Electrons at fillings 1/4, 4/11 and 2/3 of bilayer graphene's N = 2 Landau level, near a stronger dielectric

Spin-polarized electrons on the infinite plane are confined to bilayer graphene's N = 2 Landau level, with ν particles per flux quantum. Lengths are in magnetic lengths ℓ, and energies in e²/ℓ. A half-space with 3 times the host's permittivity begins at distance 2, which gives each unit charge an image −0.5. The pair potential is v(r) = 1/r − 0.5/√(r² + 16), with transform v̂(k) = 2π(1 − 0.5 exp(−4k))/k. The level's form factor is F = 1 − (1/2)x + (1/16)x², with x = k². We bound ε, the least interaction energy per particle less the uniform mean field, in this projected model.

Bounds are rounded outwards: lower ones and their terms down, and upper ones (the trial states' energies) up. Gaps and percentages come from the printed numbers.

The guiding centres Rⱼ have a structure factor s = ⟨|Σⱼ exp(ik·Rⱼ)|²⟩/N ≥ 0, averaged over angles and without the mean density's peak. Write x = k² and [f] = ∫s f exp(−x/2) dx. A particle has on average aₘ = 2ν − 2(−1)ᵐ + [Lₘ] ≥ 0 partners of relative angular momentum m, with Laguerre's Lₘ(x). The statistics make aₘ = 0 for even m. Pairs of holes can't be negative in number either, so aₘ ≥ 8 − 4/ν for odd m. With U = (1 − (1/2)x + (1/16)x²)² v̂/(4π), ε = ε₀ + [U]/2, where ε₀ = −½∫U exp(−x/2) dx = −0.32023, rounded down. Since s ≥ 0, any W ≤ U has [W] ≤ [U]. A certificate is a W whose moment the constraints bound from below. Interval arithmetic proves each inequality for all x > 0.

Those are the pair constraints. For three-fermion operators O, ⟨O†O + OO†⟩ ≥ 0 gives matrix conditions on the same unknowns. T2 is for a pair with odd m and a hole with angular momentum j about it, up to some m + j. Its diagonal is aₘ/4 + [ψ] ≥ 1, where ψ = 2(i!/(i + l)!) xˡ Lᵢ⁽ˡ⁾(x)² exp(−x/2), i = min(m, j) and l = |m − j|. T1 is for three particles, up to some total angular momentum, and starts with 3a₁ + a₃ ≥ 16 − 16/(3ν).

ν = 1/4.
W = 0.1627L₀ + 0.0902L₁ + 0.0542L₂ + 0.0116L₃ + 0.0166L₄ + 0.0024L₅ = 0.3377 − 0.3118x + 0.2126x²/2 − 0.102x³/6 + 0.0286x⁴/24 − 0.0024x⁵/120 ≤ U

x | 0.5 | 1 | 1.9 | 4 | 6.6 | 10 | 15.5
U | 0.4022 | 0.1568 | 0.0275 | 0 | 0.0347 | 0.8005 | 8.677
W | 0.2063 | 0.1164 | 0.0275 | −0.0121 | 0.0335 | 0.7664 | 8.627

So [W] = 0.2586 − 0.6754ν + 0.0902a₁ + 0.0116a₃ + 0.0024a₅, and ε ≥ −0.32023 + 0.04487 = −0.27536.

ν = 4/11.
W = 0.0889L₀ + 0.0457L₁ + 0.0301L₂ + 0.0117L₄ + 0.0009L₅ = 0.1773 − 0.1572x + 0.1093x²/2 − 0.0558x³/6 + 0.0162x⁴/24 − 0.0009x⁵/120 ≤ U

x | 0.5 | 1 | 2.5 | 4 | 7.3 | 10 | 15 | 22.1
U | 0.4022 | 0.1568 | 0.0062 | 0 | 0.0857 | 0.8005 | 7.383 | 44.59
W | 0.1112 | 0.0661 | 0.0062 | −0.0072 | 0.0856 | 0.7703 | 7.205 | 44.49

So [W] = 0.1682 − 0.3546ν + 0.0457a₁ + 0.0009a₅, and ε ≥ −0.32023 + 0.01962 = −0.30061.

ν = 2/3.
W = 0.0952L₀ + 0.0493L₁ + 0.0312L₂ + 0.0116L₄ + 0.0009L₅ = 0.1882 − 0.1626x + 0.1098x²/2 − 0.0554x³/6 + 0.0161x⁴/24 − 0.0009x⁵/120 ≤ U

x | 0.5 | 1 | 2.4 | 4 | 7.7 | 10 | 15 | 22.5
U | 0.4022 | 0.1568 | 0.0083 | 0 | 0.1319 | 0.8005 | 7.383 | 48.23
W | 0.1195 | 0.0719 | 0.0082 | −0.0107 | 0.1311 | 0.7772 | 7.205 | 47.83

So [W] ≥ 0.02506 + 0.0493(a₁ − 2) + 0.0009(a₅ − 2), and ε ≥ −0.32023 + 0.01253 = −0.30770.

Upper bounds come from Hartree–Fock states. Uniform occupation gives νε₀, and each density wave adds its direct energy less its exchange. Two crystals that converged poorly are left out.

State | ν = 1/4 | ν = 4/11 | ν = 2/3
uniform occupation | −0.0800 | −0.1164 | −0.2134
stripes | −0.2159 (period 4.9) | −0.2420 (period 4.4) | −0.2782 (period 4.5)
triangular Wigner crystal | −0.2486 | −0.2632 | −0.2904 (of holes)
triangular crystal of 2-particle bubbles | −0.1925 | −0.2404 | −0.2755 (of holes)
triangular crystal of 3-particle bubbles | −0.1301 | −0.2064 | −0.2550 (of holes)
triangular crystal of 4-particle bubbles | – | – | −0.2338 (of holes)

Optimized lower bounds follow, first from the pair constraints up to a given m, and last with one group of them left out.

Constraints | ν = 1/4 | ν = 4/11 | ν = 2/3 | Time
s ≥ 0 alone | −0.3203 | −0.3203 | −0.3203 | –
m ≤ 1 | −0.3174 | −0.3199 | −0.3199 | 0.04 s
m ≤ 3 | −0.2938 | −0.3120 | −0.3142 | 0.09 s
m ≤ 5 | −0.2751 | −0.3006 | −0.3077 | 0.07 s
m ≤ 7 | −0.2751 | −0.2994 | −0.3070 | 0.07 s
m ≤ 11 | −0.2744 | −0.2992 | −0.3067 | 0.1 s
m ≤ 15 | −0.2738 | −0.2988 | −0.3065 | 0.1 s
m ≤ 19 | −0.2737 | −0.2987 | −0.3064 | 0.1 s
pairs and T1 to 15 | −0.2737 | −0.2985 | −0.3064 | 0.2 s
pairs and T2 to 4 | −0.2737 | −0.2987 | −0.3064 | 0.2 s
pairs and T2 to 10 | −0.2718 | −0.2959 | −0.3055 | 0.4 s
pairs and T1 to 15 and T2 to 16 | −0.2667 | −0.2927 | −0.3035 | 1.2 s
m ≤ 19 without the statistics' zeros | −0.2745 | −0.2999 | −0.3073 | –
m ≤ 19 without aₘ ≥ 0 | −0.3168 | −0.3173 | −0.3064 | –
m ≤ 19 without hole pairs | – | – | −0.3187 | –

With gaps relative to the best trial state's gain over uniform occupation:
At ν = 1/4, −0.2667 ≤ ε ≤ −0.2486 (11%); T1 and T2 close 28% of the gap that pairs leave.
At ν = 4/11, −0.2927 ≤ ε ≤ −0.2632 (20%); T1 and T2 close 17% of the gap that pairs leave.
At ν = 2/3, −0.3035 ≤ ε ≤ −0.2904 (17%); T1 and T2 close 18% of the gap that pairs leave.

The first amplitudes at the relaxations' optima are uncertified, and 0 means under 0.0005.

m | 1 | 3 | 5 | 7
pseudopotential Vₘ | 0.372 | 0.215 | 0.155 | 0.121
ν = 1/4: aₘ with pair constraints | 0 | 0 | 0.60 | 5.27
with T1 and T2 | 0 | 0.15 | 1.90 | 0.80
in the best trial state | 0.06 | 0.54 | 1.42 | 1.78
ν = 4/11: aₘ with pair constraints | 0 | 2.06 | 0.91 | 4.73
with T1 and T2 | 0 | 2.23 | 1.88 | 1.22
in the best trial state | 0.41 | 1.70 | 2.13 | 1.38
ν = 2/3: aₘ with pair constraints | 2.00 | 2.59 | 2.92 | 4.05
with T1 and T2 | 2.00 | 2.82 | 2.95 | 2.51
in the best trial state | 2.14 | 2.70 | 3.04 | 2.76